A parabolic quantum dot with Rashba coupling and an exchange field

An electron in the continuum plane has H = ½π² + ½r² + (σ_xπ_y − σ_yπ_x) + ½σ_z, with π = p, Pauli matrices σ and ħ = m = e = 1. Enclose E, the second level with J = L_z + σ_z/2 = −1/2.

Bounds, including intermediate ones, are rounded outwards (lower ones down, upper ones up). Relative gaps come from the printed numbers.

With n₊ and n₋ circular quanta, L_z = n₊ − n₋ and the energy is 1 + n₊ + n₋ + ½σ_z. The coupling raises n₊ while turning ↑ to ↓, with the squared element (n₊ + 1), and raises n₋ while turning ↓ to ↑, with (n₋ + 1). The sector is a chain with energies aᵢ and bonds bᵢ from i to i + 1:
i | n₊, n₋, spin | aᵢ | bᵢ²
0 | 0, 0, ↓ | 0.5 | 1
1 | 0, 1, ↑ | 2.5 | 1
2 | 1, 1, ↓ | 2.5 | 2
3 | 1, 2, ↑ | 4.5 | 2
4 | 2, 2, ↓ | 4.5 | 3
5 | 2, 3, ↑ | 6.5 | 3
6 | 3, 3, ↓ | 6.5 | 4
7 | 3, 4, ↑ | 8.5 | 4
8 | 4, 4, ↓ | 8.5 | 5
9 | 4, 5, ↑ | 10.5 | 5
10 | 5, 5, ↓ | 10.5 | 6
11 | 5, 6, ↑ | 12.5 | 6

Cutting the chain gives upper bounds. For lower bounds, Cauchy–Schwarz trades each bond b of the tail for shifts −w and −b²/w of its two sites. If the tail then stays above ε, there are at most as many levels below ε as negative pivots dᵢ = aᵢ − ε − bᵢ²/dᵢ₊₁.

Keep 5 sites, with w = 0.66 from b₄ on. Site 5 becomes 6.5 − 0.66 − 3/0.66 ≥ 1.294, and site 6 becomes 6.5 − 0.66 − 3/0.66 ≥ 1.294. Every two sites these rise by 0.48 and 0.48. At ε = 1.280:
  d₄ = 3.22 − 0.66 ≈ 2.56
  d₃ = 3.22 − 2/2.56 ≈ 2.43875
  d₂ = 1.22 − 2/2.43875 ≈ 0.399908
  d₁ = 1.22 − 1/0.399908 ≈ −1.28058
  d₀ = −0.78 + 1/1.28058 ≈ 0.00090
With one negative pivot, E ≥ 1.280. The plain cut at ε = 1.309 has
  d₄ = 3.191
  d₃ = 3.191 − 2/3.191 ≈ 2.564237
  d₂ = 1.191 − 2/2.564237 ≈ 0.411041
  d₁ = 1.191 − 1/0.411041 ≈ −1.2418
  d₀ = −0.809 + 1/1.2418 ≈ −0.0037
With two negative pivots, E ≤ 1.309.

Keep 10 sites, with w alternating between 0.58 and 0.57 from b₉ on. Site 10 becomes 10.5 − 0.57 − 5/0.58 ≥ 1.30931034, and site 11 becomes 12.5 − 0.58 − 6/0.57 ≥ 1.39368421. Every two sites these rise by 0.28 and 0.25. At ε = 1.28031910:
  d₉ = 9.2196809 − 0.58 ≈ 8.6396809
  d₈ = 7.2196809 − 5/8.6396809 ≈ 6.64095582
  d₇ = 7.2196809 − 4/6.64095582 ≈ 6.617357965
  d₆ = 5.2196809 − 4/6.617357965 ≈ 4.615210049
  d₅ = 5.2196809 − 3/4.615210049 ≈ 4.5696563143
  d₄ = 3.2196809 − 3/4.5696563143 ≈ 2.5631763855
  d₃ = 3.2196809 − 2/2.5631763855 ≈ 2.4393990547
  d₂ = 1.2196809 − 2/2.4393990547 ≈ 0.3998068428
  d₁ = 1.2196809 − 1/0.3998068428 ≈ −1.281526916
  d₀ = −0.7803191 + 1/1.281526916 ≈ 0.000000055
With one negative pivot, E ≥ 1.28031910. The plain cut at ε = 1.28031944 has
  d₉ = 9.21968056
  d₈ = 7.21968056 − 5/9.21968 ≈ 6.6773624
  d₇ = 7.21968056 − 4/6.6773624 ≈ 6.6206416
  d₆ = 5.21968056 − 4/6.6206416 ≈ 4.61550951
  d₅ = 5.21968056 − 3/4.61550951 ≈ 4.569698149
  d₄ = 3.21968056 − 3/4.569698149 ≈ 2.5631820557
  d₃ = 3.21968056 − 2/2.5631820557 ≈ 2.4394004408
  d₂ = 1.21968056 − 2/2.4394004408 ≈ 0.3998069687
  d₁ = 1.21968056 − 1/0.3998069687 ≈ −1.281526468
  d₀ = −0.78031944 + 1/1.281526468 ≈ −0.000000012
With two negative pivots, E ≤ 1.28031944.

In exact arithmetic, with gaps relative to the oscillator energy 1:
sites | first w | lower | upper | relative gap | seconds
2 | 1.5 | 0.8 | 3.0 | 2.2 | 0.03
3 | 0.84 | 1.26 | 1.82 | 0.56 | 0.04
4 | 0.79 | 1.27 | 1.41 | 0.14 | 0.04
5 | 0.66 | 1.280 | 1.309 | 0.029 | 0.04
6 | 0.66 | 1.2802 | 1.2847 | 0.0045 | 0.04
8 | 0.61 | 1.280318 | 1.280375 | 5.7e-5 | 0.04
10 | 0.58 | 1.28031910 | 1.28031944 | 3.4e-7 | 0.05
12 | 0.57 | 1.2803191091 | 1.2803191104 | 1.3e-9 | 0.04

The eigenstate's weights on sites 0 to 9 are about 0.1398, 0.0851, 0.5325, 0.1790, 0.0545, 0.0078, 0.0011, 1.0e-4, 9.1e-6 and 6.1e-7 (uncertified). They give ⟨σ_z⟩ ≈ −0.456.

The lowest level at six values of J:
J | without the coupling | lower | upper
3/2 | 2.5 | 0.88664 | 0.88665
1/2 | 1.5 | 0.28031 | 0.28032
−1/2 | 0.5 | −0.00001 | 0.00001
−3/2 | 1.5 | 0.65865 | 0.65866
−5/2 | 2.5 | 1.37982 | 1.37983
−7/2 | 3.5 | 2.13762 | 2.13763
Of these, J = −1/2 is the lowest.